The one-dimensional exponential model of H₄⁺

Three electrons on a continuous line repel by w(r) = exp(−r/3), in atomic units. Fixed nuclei of charges 1, 1, 1 and 1 at x = −4.5, −1.5, 0.5 and 4.5 attract each with v(x) = −exp(−|x + 4.5|/3) − exp(−|x + 1.5|/3) − exp(−|x − 0.5|/3) − exp(−|x − 4.5|/3). E is the lowest doublet, and E′ the lowest quartet. Nuclear repulsion is not included.

Bounds, including those on v, orbital energies and Onsager's cost, are rounded outwards (lower ones down, upper ones up). Gaps and the percentage recovered come from the printed numbers.

Cutting the line at ±12 with Neumann conditions can only lower E, and v ≥ −0.132 outside. With one, two or three electrons out there, their repulsion dropped and the rest bounded as below, the energy is at least −2.972 − 0.132 = −3.104, −1.774 − 2 × 0.132 = −2.038 or −3 × 0.132 = −0.396. So a lower bound for |x| < 12 holds on the whole line, up to −3.104.

At the nuclei, v(−4.5) = −1 − exp(−1) − exp(−5/3) − exp(−3) = −1.607, v(−1.5) = −exp(−1) − 1 − exp(−2/3) − exp(−2) = −2.017, v(0.5) = −exp(−5/3) − exp(−2/3) − 1 − exp(−4/3) = −1.966 and v(4.5) = −exp(−3) − exp(−2) − exp(−4/3) − 1 = −1.449. Inside the cuts, orbitals 1 to 5 have energies of at least −1.774, −1.466, −1.251, −1.092, −0.834. Dropping w gives E ≥ −2 × 1.774 − 1.466 = −5.014.

Onsager: w is positive definite, so the three electrons with countercharges 0.6, 0.8, 0.8 and 0.6 at −4.5, −1.5, 0.5 and 4.5 have energy ≥ 0, self-terms included. In place of their repulsion, v becomes −0.4 exp(−|x + 4.5|/3) − 0.2 exp(−|x + 1.5|/3) − 0.2 exp(−|x − 0.5|/3) − 0.4 exp(−|x − 4.5|/3), at a cost of ½(3 + 0.6² + 0.8² + 0.8² + 0.6²)w(0) + 0.64w(2) + 0.48w(3) + 0.48w(4) + 0.48w(5) + 0.48w(6) + 0.36w(9) ≤ 3.306. The new levels inside the cuts give E ≥ −2 × 0.438 − 0.358 − 3.306 = −4.540, recovering 38% of w's effect (about 1.24).

A preliminary trial state gives E ≤ −3.77. Bazley's inequality w ≥ P[P(w + c)⁻¹P]⁻¹P − c holds for any projection P and shift c > 0. If P keeps the orbital products with energy under the cutoff −3.77 + 3c, all others stay at or above −3.77, and a finite matrix gives the bound. Projected singly, the pairs in the orbitals (1,1,2), even or odd under exchange, would trade means for harmonic means:
pair | number | ⟨w⟩ | 1/⟨1/(w + 0.02)⟩ − 0.02
(1,1) even | 1 | 0.660 | 0.581
(1,2) odd | 1.5 | 0.508 − 0.109 ≈ 0.399 | 0.333
(1,2) even | 0.5 | 0.508 + 0.109 ≈ 0.617 | 0.516
First order is about −5.014 + 0.660 + 1.5 × 0.399 + 0.5 × 0.617 ≈ −3.447. The cutoff −3.71 keeps 29 doublets and gives −3.776. The best trial state's main configurations in the first eight orbitals have these uncertified weights.
orbitals | energy | in that matrix's lowest state | in the best trial state
(1,1,4) | −2 × 1.774 − 1.092 = −4.640 | 0.2603 | 0.2588
(1,1,2) | −2 × 1.774 − 1.466 = −5.014 | 0.2585 | 0.2540
(1,2,3) | −1.774 − 1.466 − 1.251 = −4.491 | 0.2088 | 0.2130
(1,1,3) | −2 × 1.774 − 1.251 = −4.799 | 0.1092 | 0.1087
(1,3,4) | −1.774 − 1.251 − 1.092 = −4.117 | 0.0807 | 0.0762
(1,2,4) | −1.774 − 1.466 − 1.092 = −4.332 | 0.0205 | 0.0213
(1,1,5) | −2 × 1.774 − 0.834 = −4.382 | 0.0114 | 0.0114
all others | – | 0.0506 | 0.0566

Rayleigh–Ritz with walls at ±12 gives upper bounds, and gaps are relative to w's effect, 1.24.
c | cutoff | Neumann states | lower | upper | gap | time
0.02 | −3.71 | 29 | −3.776 | −3.763 | 1.0% | 50 ms
0.2 | −3.17 | 77 | −3.7731 | −3.7717 | 0.11% | 60 ms
0.5 | −2.27 | 237 | −3.77257 | −3.77202 | 0.044% | 0.11 s
1 | −0.77 | 813 | −3.77234 | −3.77210 | 0.019% | 0.44 s
At the fixed cutoff −2.27, c = 0.025 gives −3.77302, c = 0.25 gives −3.77273, c = 0.5 gives −3.77257 and c = 0.55 gives only the omitted states' −2.27 − 3 × 0.55 = −3.92. Altogether −3.77234 ≤ E ≤ −3.77210.

The same method encloses the other state.
state | bound without w (inside the cuts) | main orbitals and weight | lower | upper | minus E
lowest quartet | −4.491 | (1,2,3), 59% | −3.6727376 | −3.6727276 | [0.0993624, 0.0996124]

Moving the four nuclei gives:
spacings | nuclear repulsion | that plus E | E′ − E
2, 1, 3 | 2.3646 | [−2.23364, −2.23311] | [0.30293, 0.30352]
2.5, 1.5, 3.5 | 1.8871 | [−2.26314, −2.26278] | [0.17863, 0.17904]
3, 2, 4 | 1.518892 | [−2.25345, −2.25320] | [0.0993624, 0.0996124]
3.5, 2.5, 4.5 | 1.2316 | [−2.22863, −2.22841] | [0.05161, 0.05186]
4.5, 3.5, 5.5 | 0.8248 | [−2.17016, −2.17008] | [0.01124, 0.01135]
So along this path the total has a local minimum between (2, 1, 3) and (3, 2, 4).